Weighted clusters for the spin-1 Heisenberg model on a bond-depleted body-centred cubic lattice, J = (0.3, 1, −0.6)

Spins 1 sit on an infinite body-centred cubic lattice with 1/6 of its bonds removed. Its 3D cell has six sites (A1, A2, B1 to B4), and B1(1,−1,0) is B1 shifted by (1,−1,0) cells. Each cell's 20 bonds form three symmetry classes:
class 1, J₁ = 0.3: A1–B1, A1–B1(1,−1,0), A1–B3, A1–B3(1,1,0), A2–B2, A2–B2(1,−1,0), A2–B4, A2–B4(−1,−1,0) (making sheets)
class 2, J₂ = 1: A1–B1(1,0,0), A1–B1(0,−1,0), A1–B3(1,0,0), A1–B3(0,1,0), A2–B2(1,0,0), A2–B2(0,−1,0), A2–B4(−1,0,0), A2–B4(0,−1,0) (making sheets)
class 3, J₃ = −0.6: B1–B2, B1–B2(1,1,0), B3–B4(−1,0,−1), B3–B4(0,−1,−1) (making chains)
H = Σ J Sᵢ·Sⱼ counts each bond once, with ħ = 1. Bound the ground-state energy per site, e.

Bounds are rounded outwards (lower ones down, upper ones up). Gaps and percentages come from the printed numbers.

Let c₁, c₂, c₃ be the means of ⟨S·S⟩ over each class. Then e = 0.4 c₁ + (4/3)c₂ − 0.4 c₃. Adding angular momenta shows −c₃ ≥ −1 on a bond, 4c₂ ≥ −5 on a four-arm star (A1, B1(1,0,0), B1(0,−1,0), B3(1,0,0), B3(0,1,0)) and 4c₁ + 4c₂ ≥ −9 on an eight-arm star. Multiplying by 0.4, 7/30 and 0.1 and summing gives e ≥ −2.4667.

Any state bounds e from above. These repeat a unit along the given cell vectors, perhaps with commuting or disjoint gates on top, so that interval arithmetic can evaluate them on the infinite lattice.
optimized unit | repeated by | e ≤
six unentangled spins | (1,0,0) (0,1,0) (0,0,1) | −2.1333
six spins with 20 commuting gates exp(−iθSᶻSᶻ), one a bond, in local axes | (1,0,0) (0,1,0) (0,0,1) | −2.3053
two 9-site clusters | (1,1,0) (1,−2,0) (0,0,1) | −2.2452
two 9-site clusters joined by six 3-site gates | (1,1,0) (1,−2,0) (0,0,1) | −2.3030

For Anderson's cluster bound, spread one cell's total couplings, 2.4 for c₁, 8 for c₂ and −2.4 for c₃, over the matching terms in a cluster, to make an operator W. Averaged over its symmetry copies, ⟨W⟩ = 6e in the ground state, so e ≥ λ/6 for its lowest eigenvalue λ. The weights can be tuned, and other terms added with weights that cancel over equivalent places, since neither changes that average. These are five of 33 clusters tried with tuned weights, each the best trade-off of bound and simplicity in its size range, except IV, picked as a weaker contrast:
I, a square with one of its 18 neighbours: A1, B1(1,0,0), B2(1,0,0), B1(0,−1,0), B1
II, a square with two of its 18 neighbours: A1, B1(1,0,0), B2(1,0,0), B1(0,−1,0), B1, B1(1,−1,0)
III, a square with four of its 18 neighbours: A1, B1(1,0,0), B2(1,0,0), B1(0,−1,0), B1, B1(1,−1,0), B3(1,0,0), B3(0,1,0)
IV, a square with four of its 18 neighbours: A1, B1, A1(−1,1,0), B3(0,1,0), B2, B2(1,1,0), B4(0,0,−1), B4(−1,1,−1)
V, a square with four of its 18 neighbours and one further site: A1, B1(1,0,0), B2(1,0,0), B1(0,−1,0), B3(1,0,0), B3(0,1,0), B4(0,0,−1), B1, B1(1,−1,0)

The table has certified lower bounds on e, with the number of free weights in brackets. The gap is from a row's best bound to the best trial state's energy, relative to that energy's magnitude, 2.3053.
cluster | sites | bonds by class | equal weights | tuned weights | added pair terms | added four-site terms | gap | seconds
I | 5 | 1+2+2 | −2.6933 | none free | none free | none free | 17% | <0.1
II | 6 | 2+2+2 | −2.6460 | none free | none free | none free | 15% | 0.1
III | 8 | 2+4+2 | −2.4248 | −2.4243 (1) | −2.4243 (4) | −2.4243 (6) | 5.2% | 0.4
IV | 8 | 2+2+4 | −2.8030 | −2.7921 (1) | −2.7716 (6) | −2.7716 (12) | 20% | 0.8
V | 9 | 2+4+4 | −2.4232 | −2.4232 (2) | −2.4232 (10) | not run | 5.1% | 0.6
The 6 sites of II beat the 8 of IV by 0.1256.

Number the sites of III from 1 to 8. Each row's terms share its weight evenly.
for | terms | equal weight | mean in a ground state of that W | tuned weight
c₁ | 1–5, 1–6 | 2.4 | −1.068 | 2.4
c₂ | 1–2, 1–4 | 4 | −1.188 | 4.2
c₂ | 1–7, 1–8 | 4 | −1.220 | 3.8
c₃ | 2–3, 3–4 | −2.4 | 0.980 | −2.4
Equal weights let c₂ be −1.220 on 1–7 but −1.188 on the equivalent 1–2. Tuning gives these two terms the weights 1.9 and 2.1, and both means become −1.204 in a mixture of the tuned W's lowest states. For total Sᶻ = 4, 5, 6, 7, 8, W's lowest levels are −14.5457, −14.5457, −14.5457, −4.1632, 8.0000, and no other sector goes below the least of them. With these rounded weights, interval Cholesky factorization proves W ≥ −14.5458, so e ≥ −2.4243.

The best lower bound is the table's entry for V with equal weights, whose certificate isn't printed. So −2.4232 ≤ e ≤ −2.3053, which is 0.1720 to 0.2899 below the unentangled state's −2.1333. Quantum Monte Carlo on 1536 sites at temperature 1/20 gives an uncertified −2.3256 ± 0.0006, 83% of the way from the lower bound to the upper.
uncertified mean | optimum of cluster V | best trial state | difference × coefficient in e
c₁ | −1.0704 | −0.9765 | 0.0376
c₂ | −1.2043 | −1.1537 | 0.0675
c₃ | 0.9731 | 0.9412 | 0.0128
The last column adds up to 0.1179, which is cluster V's gap.

Retuning cluster III, without added terms, at other values of J₃ gives these bounds, beside its uncertified means:
J₃ | e ≥ | c₁ | c₂ | c₃
−1.2 | −2.8170 | −1.07 | −1.20 | 0.99
−1 | −2.6858 | −1.07 | −1.20 | 0.98
−0.8 | −2.5549 | −1.07 | −1.20 | 0.98
−0.4 | −2.2942 | −1.07 | −1.21 | 0.97
−0.2 | −2.1647 | −1.06 | −1.21 | 0.97
0.2 | −2.2031 | −1.06 | −1.20 | −1.32
Used as a trial state at another J₃, the original ground state has energy e + ((2/3)c₃)(J₃ + 0.6), which can't be below that row's bound. Since e ≤ −2.3053, J₃ = −0.2 gives c₃ ≥ (−2.1647 + 2.3053)/(4/15) ≥ 0.527.